Lower bounds from smaller clusters, for charges (−2, +5, −1, −2) of masses (3, 2, 1.5, 1)

Four point charges move in continuous three-dimensional space, with H = Σ pᵢ²/2mᵢ + Σᵢ<ⱼ qᵢqⱼ/rᵢⱼ and ħ = 1. Particles 1 to 4 have charges −2, +5, −1, −2 and masses 3, 2, 1.5, 1. E is the bottom of the spectrum, at zero total momentum. Labels such as 12 name groups of particles. Bound E by splitting H.

Bounds are rounded outwards (lower ones down, upper ones up). Gaps, and percentages of them, come from the printed numbers.

If H is split into pieces, E is at least the sum of their ground energies. An attraction −g/r with kinetic energy νk²/2, where the momentum k is conjugate to the separation, has the ground energy −g²/(2ν). An isolated pair has ν = 1/mᵢ + 1/mⱼ:
attracting pairs | g | ν | energy alone
12 | 10 | 5/6 | −60
23 | 5 | 7/6 | −75/7
24 | 10 | 1.5 | −100/3

Drop the repulsions (13, 14, 34) and divide each particle's kinetic energy equally among its attractions. Rounded down, the pairs get ν₁₂ = 0.5; ν₂₃ = 5/6; ν₂₄ = 7/6, so E ≥ −½[100/0.5 + 25/(5/6) + 100/(7/6)] ≥ −157.86. Better, particle 2 gives all to 12. Then ν₁₂ = 5/6; ν₂₃ = 2/3; ν₂₄ = 1, and E ≥ −½[100/(5/6) + 25/(2/3) + 100/1] = −128.75.

At zero total momentum p₁ can be eliminated, and any combination Σcₙpₙ with cⱼ − cᵢ = 1 (and c₁ = 0) is conjugate to the separation of i and j. A semidefinite program picks
k₁₂ = p₂ + 0.52p₃ + 0.61p₄, ν₁₂ = 0.799
k₂₃ = −0.09p₂ + 0.91p₃ + 0.01p₄, ν₂₃ = 0.931
k₂₄ = −0.13p₂ + 0.06p₃ + 0.87p₄, ν₂₄ = 1.365
To three decimals, Σνk² is 0.83p₂² + 0.992p₃² + 1.331p₄² + 0.657p₂·p₃ + 0.664p₂·p₄ + 0.666p₃·p₄, and twice the kinetic energy is 0.833p₂² + p₃² + 1.333p₄² + 0.667p₂·p₃ + 0.667p₂·p₄ + 0.667p₃·p₄. Unrounded, the latter minus the former is positive semidefinite. So E ≥ −½[100/0.799 + 25/0.931 + 100/1.365] ≥ −112.64.

A triple can also keep part of a repulsion. Each takes a positive part of the kinetic form, which fixes its three ν (rounded here, with their shares of the isolated values; the rest of each is spent in triples that lack that pair). Its energy is at least inf (hφ)/φ for its Hamiltonian h and any φ > 0 (Barta). Here log φ is a polynomial of 255 terms in compactified distances, and Bernstein expansions verify the infimum. With optimized shares:
123: potential −2.1/r₁₂ − 2.35/r₂₃ + 2/r₁₃, with ν₁₂ = 0.1766 (21%), ν₂₃ = 0.3625 (31%), ν₁₃ = 0.1991 (20%). Its pair 12 alone would have −12.49, and the triple is above −12.911.
124: potential −7.9/r₁₂ − 7.9/r₂₄ + 4/r₁₄, with ν₁₂ = 0.6552 (79%), ν₂₄ = 1.1182 (75%), ν₁₄ = 0.9151 (69%). Its pair 12 alone would have −47.63, and the triple is above −57.809.
234: potential −2.65/r₂₃ − 2.1/r₂₄ + 2/r₃₄, with ν₂₃ = 0.6561 (56%), ν₂₄ = 0.3683 (25%), ν₃₄ = 0.6270 (38%). Its pair 24 alone would have −5.987, and the triple is above −6.720.
So E ≥ −12.911 − 57.809 − 6.720 ≥ −77.44.

From above, 200 correlated Gaussians give E ≤ −76.79, in ball arithmetic. Relative to that energy:
pieces | E ≥ | gap | seconds
pairs, equal shares | −157.86 | 106% | –
pairs, tuned shares | −128.75 | 68% | –
pairs, mixed momenta | −112.64 | 47% | 0.02
triples | −77.44 | 0.85% | 45
Thus −77.44 ≤ E ≤ −76.79, from the row for triples. Triples close 98% of the gap that pairs leave.

The rest is uncertified. The triples' own trial energies add up to −77.20, so up to about 37% of their gap comes from bounding them, and the rest from the splitting. With the repulsions dropped, the best triples would give about −111. In the Gaussian state the repulsion is 3.70 (13), 17.4 (14) and 3.16 (34), or 68% of the pairs' gap of 35.85. Each triple's mean in that state exceeds its bound. The last column is the loss, relative to |E|, of the best splitting without that triple and its copies.
triple | mean | excess, over all copies | loss without it
123 | −12.705 | 0.206 | 8.3%
124 | −57.561 | 0.248 | 28%
234 | −6.526 | 0.194 | 5.7%

The relaxations' optimal ⟨1/r⟩, beside the Gaussian state's:
pairs | coupling | pairs' optimum | triples' optimum | Gaussians
12 | −10 | 12.5 | 12 | 11.7
13 | +2 | dropped | 2.0 | 1.85
14 | +4 | dropped | 4.3 | 4.35
23 | −5 | 5.37 | 2.2 | 1.91
24 | −10 | 7.33 | 5.1 | 5.11
34 | +2 | dropped | 1.6 | 1.58